The order of the low levels of OLi⁹⁺ at R = 0.6 bohr

Two electrons move in the continuum around fixed nuclei: O and Li are a distance R apart, where R = 0.6. In atomic units Ĥ = h₁ + h₂ + 1/r₁₂, with h = −∇²/2 − 8/r_O − 3/r_Li. Energies omit the nuclear repulsion, 24/0.6 = 40. The point group is C∞v, of whose rotations about the z axis only multiples of 45° are used to sort the states. Levels are numbered 1¹Σ⁺, 2¹Σ⁺, … in each sector. How much of their order can be proved?

Bounds are rounded outwards (lower ones down, upper ones up). Gaps come from the printed numbers.

The states of h below −3 are counted by the eigenvalues above 1 of its Birman–Schwinger kernel. Expanding that in 1300 Sturmians, with a bound on the rest, shows that eigenvalue number 31 is at most 0.944, so there are only 30: 10×σ + 6×π + 3×δ + φ. Gaussian orbitals |i⟩ approximate those, and 6×σ + 3×π + δ more allow for correlation. Bounds on their residuals prove h ≥ Σ eᵢ|i⟩⟨i| − 3(1 − P), where P projects on all 44. These are the main ones used below, with their radius about the centre of charge, their mean inverse distance from each kind of centre (which shows where they sit) and their e:

orbital | √⟨r²⟩ | ⟨1/r_O⟩ | ⟨1/r_Li⟩ | e
1σ | 0.266 | 7.98 | 1.70 | −37.056
2σ | 0.528 | 2.15 | 3.66 | −16.504
1π | 0.619 | 2.15 | 1.50 | −12.183
3σ | 0.793 | 2.13 | 1.05 | −11.035
4σ | 0.87 | 1.56 | 1.80 | −7.784
5σ | 1.2 | 1.07 | 1.33 | −6.899
2π | 1.0 | 1.22 | 1.29 | −6.850
1δ | 1.1 | 1.09 | 0.99 | −6.215
3π | 1.4 | 1.03 | 0.83 | −5.821
6σ | 1.6 | 1.01 | 0.65 | −5.369

Without repulsion a configuration has its bare energy, the sum of its e. A state with an electron outside P is only known to lie above −37.056 − 3 = −40.056, a ceiling on every bound from these orbitals. Bazley's projection restores part of the repulsion: by Cauchy–Schwarz, 1/r₁₂ is at least the operator that is (Q r₁₂ Q)⁻¹ on a set Q of configurations and 0 elsewhere, so that replacement lowers every level. Here Q holds all 1936 products, and the true Ĥ in the same space gives upper bounds (11 s). Each gap is relative to the level's distance below the one-electron ion at −37.048.

level | leading configuration (uncertified) | its bare energy | lower | upper | gap
1¹Σ⁺ | (1σ)² over 99% | −37.056 − 37.056 = −74.112 | −69.646 | −69.264 | 1.2%
1³Σ⁺ | 1σ 2σ over 99% | −37.056 − 16.504 = −53.560 | −51.800 | −51.774 | 0.18%
2¹Σ⁺ | 1σ 2σ 99% | −37.056 − 16.504 = −53.560 | −51.537 | −51.451 | 0.60%
1³Π | 1σ 1π 99% | −37.056 − 12.183 = −49.239 | −47.401 | −47.366 | 0.34%
1¹Π | 1σ 1π 98% | −37.056 − 12.183 = −49.239 | −47.199 | −47.117 | 0.81%
2³Σ⁺ | 1σ 3σ 99% | −37.056 − 11.035 = −48.091 | −46.468 | −46.445 | 0.24%
3¹Σ⁺ | 1σ 3σ 98% | −37.056 − 11.035 = −48.091 | −46.232 | −46.156 | 0.83%
3³Σ⁺ | 1σ 4σ 97% | −37.056 − 7.784 = −44.840 | −43.499 | −43.461 | 0.59%
4¹Σ⁺ | 1σ 4σ 97% | −37.056 − 7.784 = −44.840 | −43.405 | −43.338 | 1.1%
4³Σ⁺ | 1σ 5σ 98% | −37.056 − 6.899 = −43.955 | −43.004 | −42.980 | 0.40%
5¹Σ⁺ | 1σ 5σ 98% | −37.056 − 6.899 = −43.955 | −42.965 | −42.928 | 0.63%
2³Π | 1σ 2π 98% | −37.056 − 6.850 = −43.906 | −42.783 | −42.745 | 0.67%
2¹Π | 1σ 2π 97% | −37.056 − 6.850 = −43.906 | −42.759 | −42.710 | 0.87%
1³Δ | 1σ 1δ 98% | −37.056 − 6.215 = −43.271 | −42.249 | −42.213 | 0.70%
1¹Δ | 1σ 1δ 98% | −37.056 − 6.215 = −43.271 | −42.245 | −42.208 | 0.72%
3³Π | 1σ 3π 97% | −37.056 − 5.821 = −42.877 | −41.952 | −41.923 | 0.59%
3¹Π | 1σ 3π 96% | −37.056 − 5.821 = −42.877 | −41.904 | −41.858 | 0.96%
5³Σ⁺ | 1σ 6σ 97% | −37.056 − 5.369 = −42.425 | −41.584 | −41.561 | 0.51%

The same calculation puts every other level at −41.520 or above, so exactly 5·1 + 4·2 + 5·3 + 4·6 = 52 states lie lower, counting each level's spin and spatial degeneracy. The proved order is 1¹Σ⁺ < 1³Σ⁺ < 2¹Σ⁺ < 1³Π < 1¹Π < 2³Σ⁺ < 3¹Σ⁺ < 3³Σ⁺ < 4¹Σ⁺ < 4³Σ⁺ < 5¹Σ⁺ < {2³Π, 2¹Π} < {1³Δ, 1¹Δ} < 3³Π < 3¹Π < 5³Σ⁺, with overlapping enclosures in braces.

Separate Temple–Lehmann bounds with correlated Gaussians narrow 1¹Σ⁺ to [−69.2749861, −69.2749267], 1³Σ⁺ to [−51.777215, −51.776783] and 1³Π to [−47.370075, −47.369204].

Where one configuration makes up at least half of both a triplet and a singlet of the same symmetry, the best of these enclosures test Hund's rule. The means are those of the pure configuration in each spin:

configuration | levels | ⟨r₁₂⟩ | ⟨1/r₁₂⟩ | singlet − triplet | lower level
1σ 2σ | 1³Σ⁺, 2¹Σ⁺ | 0.638, 0.606 | 1.81, 2.17 | [0.239783, 0.326215] | triplet
1σ 1π | 1³Π, 1¹Π | 0.624, 0.586 | 1.92, 2.24 | [0.170204, 0.253075] | triplet
1σ 3σ | 2³Σ⁺, 3¹Σ⁺ | 0.707, 0.687 | 1.69, 2.04 | [0.213, 0.312] | triplet
1σ 4σ | 3³Σ⁺, 4¹Σ⁺ | 0.877, 0.866 | 1.42, 1.57 | [0.056, 0.161] | triplet
1σ 5σ | 4³Σ⁺, 5¹Σ⁺ | 1.22, 1.22 | 0.985, 1.05 | [0.015, 0.076] | triplet
1σ 2π | 2³Π, 2¹Π | 1.01, 1.01 | 1.19, 1.23 | [−0.014, 0.073] | undecided
1σ 1δ | 1³Δ, 1¹Δ | 1.07, 1.07 | 1.09, 1.09 | [−0.032, 0.041] | undecided
1σ 3π | 3³Π, 3¹Π | 1.31, 1.30 | 0.973, 1.05 | [0.019, 0.094] | triplet